The lowest energy per electron in the pair-hopping model on a chain with pentagons, hexagons and four sites per cell

Spin-½ electrons move on an infinite one-dimensional lattice with sites A, B, C and D in each cell. Each cell's bonds, with the far end's cell offset in brackets, are of five types:
  α: A–B
  β: B–D, C–B(1)
  γ: C–D
  δ: A–A(1)
  ζ: D–C(1)
Each site has three bonds.

  H = Σ_bonds [−t T_ij − W P_ij],

with T_ij = Σ_σ (c†_iσ c_jσ + h.c.), n_i = n_i↑ + n_i↓ and P_ij = c†_i↑ c†_i↓ c_j↓ c_j↑ + h.c. Here t = 1 and W = 2. What is the least x = x_c for which H + xN ≥ 0 at every electron number N? Then −x_c is the infimum of the energy per electron.

Bounds are rounded outwards (lower ones down, upper ones up), and Lanczos's values of Δ up. Percentages come from the printed bounds.

A lower bound on x_c. A pair of energy Δ shows that x_c ≥ −Δ/2. At wave number k the one-electron levels solve ε⁴ + (2 cos k)ε³ − (5 + 2 cos k)ε² − (2 + 6 cos k)ε + 4 + 4 cos k + 2 cos 2k + 2 cos 3k = 0. Apply c†_A↑ c†_A↓ + c†_B↑ c†_B↓ + c†_C↑ c†_C↓ + c†_D↑ c†_D↓, summed over the cells R with phase exp(ikR) at k = 0, to the empty lattice. Lanczos's recursion from this state has the diagonal elements −6, 0, −5/6, −2429/2010, ≈−0.43278 and squared couplings 12, 8, 335/36, ≈4.5475. Numbers marked ≈ are rounded from exact fractions, which the later steps use. Two vectors give Δ = −3 − √(9 + 12) ≤ −7.5825, and further ones −7.8030, −7.8627 and −7.8704.
A larger basis has every configuration, up to translation, that H reaches in a few steps from a pair within one site. With 150 of them, the lowest Δ is about −7.873 at k = 0, −7.602 at π/6, −6.900 at π/3, −5.987 at π/2, −5.166 at 2π/3, −5.292 at 5π/6 and −5.419 at π. At k = 0 the proved bounds are:
steps | configurations | x_c is at least
1 | 16 | 3.7912
2 | 40 | 3.9044
3 | 72 | 3.9330
4 | 98 | 3.9358
6 | 150 | 3.9363
Going on to 336 configurations adds nothing at this precision.
One electron at k = 0 has energy at most −3.0000, so x_c ≥ 3, which is no better.

An upper bound. Spread the terms of one cell of H + xN over equivalent places in a cluster operator h, or in several (I, II, …). The whole is then a positive sum of symmetric copies of these, so if the empty state is lowest in each, it is an exact ground state. The table has the least x for which this was proved, with each type of term's total shared equally and with the shares optimized. In equal sharing, each of several clusters counts once for every symmetric copy that it has per cell. The equivalent sites are C ~ D. Sites are named by position, so B1 is site B of cell 1.
row | sites | bonds | equal weights | optimized | excess over 3.9363 | seconds
(a) | B0 C0 D0; A0 B0 A1; C0 D0 C1 | 1β 1γ; 1α 1δ; 1γ 1ζ | 7.404 | 4.568 | 16% | 0.2
(b) | A0 B0 C0 D0; C0 D0 B1 C1; A0 B0 D0 A1 | 1α 1β 1γ; 1β 1γ 1ζ; 1α 1β 1δ | 5.371 | 4.407 | 12% | 0.3
(c) | B0 C0 D0 C1; A0 A1 B1 A2 | 1β 1γ 1ζ; 1α 2δ | 5.618 | 4.364 | 11% | 0.1
(d) | C0 D0 A1 B1 C1; A0 B0 C0 D0 A1 | 1α 1β 1γ 1ζ; 1α 1β 1γ 1δ | 5.260 | 4.366 | 11% | 0.2
(e) | A0 B0 C0 D0 C1; A0 C0 A1 B1 D1 | 1α 1β 1γ 1ζ; 1α 2β 1δ | 5.809 | 4.279 | 8.7% | 0.3
(f) | A0 C0 D0 A1 B1 C1 | 1α 1β 1γ 1δ 1ζ | 4.925 | 4.359 | 11% | 0.2
(g) | A0 B0 C0 D0 A1 C1 | 1α 1β 1γ 1δ 1ζ | 5.181 | 4.277 | 8.7% | 0.2
(h) | A0 B0 C0 D0 A1 B1 C1 | 2α 2β 1γ 1δ 1ζ | 4.534 | 4.218 | 7.2% | 1
(i) | C0 A1 B1 C1 D1 A2 C2 | 1α 2β 1γ 1δ 1ζ | 4.941 | 4.202 | 6.7% | 1

Row (a), with sites numbered from 1 as listed, has bonds β 13, γ 23 in I, α 12, δ 13 in II and γ 12, ζ 23 in III. At x = 4.57, take
  h on I = −2 T_13 − 0.663 T_23 − 4 P_13 − 1.316 P_23 + 3.083 n_1 + 0.826 n_2 + 4.22 n_3.
  h on II = −T_12 − T_13 − 2 P_12 − 2 P_13 + 3.133 n_1 + 1.437 n_3 + 1.487 n_2.
  h on III = −0.337 T_12 − T_23 − 0.684 P_12 − 2 P_23 + 0.427 n_1 + 2.133 n_2 + 1.534 n_3.
With 1, 2, … electrons the lowest levels are all positive: about 0.61, 0.002, 1.41, 2.25, 10.47, 16.26 on I; 0.65, 0.003, 1.75, 2.86, 8.17, 12.11 on II; 0.31, 0.003, 0.73, 1.16, 5.28, 8.19 on III. So x_c ≤ 4.57. The table's 4.568 has a separate certificate, not shown, with less rounded coefficients.

Row (c) has bonds β 13, γ 23, ζ 34 in I and α 23, δ 12 24 in II. At x = 4.37, take
  h on I = −2 T_13 − T_23 − T_34 − 4 P_13 − 2 P_23 − 2 P_34 + 2.913 n_1 + 1.277 n_2 + 6.186 n_3 + 1.277 n_4.
  h on II = −T_23 − (T_12 + T_24)/2 − 2 P_23 − 2(P_12 + P_24)/2 + 1.277(n_1 + n_4)/2 + 3.093 n_2 + 1.457 n_3.
The levels are all positive: about 0.73, 0.009, 1.53, 2.41, 4.88, 6.25, 15.90, 23.31 on I; 0.36, 0.005, 0.76, 1.21, 2.44, 3.12, 7.95, 11.65 on II. So x_c ≤ 4.37. The table's 4.364 has a separate certificate.

Row (e) has bonds α 12, β 24, γ 34, ζ 45 in I and α 34, β 24 45, δ 13 in II. At x = 4.28, take
  h on I = −0.32 T_12 − 1.346 T_24 − T_34 − T_45 + 0.134 P_12 − 3.492 P_24 − 2 P_34 − 2 P_45 + 0.056 n_1 + 2.306 n_2 + 1.309 n_3 + 5.411 n_4 + 1.309 n_5.
  h on II = −0.68 T_34 − 0.654(T_24 + T_45)/2 − T_13 − 2.134 P_34 − 0.508(P_24 + P_45)/2 − 2 P_13 + 1.461 n_1 + 2.763 n_3 + 1.974 n_4 + 0.531(n_2 + n_5)/2.
The levels are all positive: about 0.0003, 0.001, 0.05, 0.10, 1.66, 2.51, 4.92, 6.22, 14.51, 20.78 on I; 0.13, 0.0006, 0.28, 0.47, 0.80, 1.05, 3.31, 4.76, 9.91, 13.46 on II. So x_c ≤ 4.28. The table's 4.279 has a separate certificate.

Row (i) is best, and equal weights reach only 4.534. Result: 3.9363 ≤ x_c ≤ 4.202. So no larger complex can lie more than 0.2657 per electron below the best of the trial states. The upper bound comes from row (i), by a separate certificate that is not shown.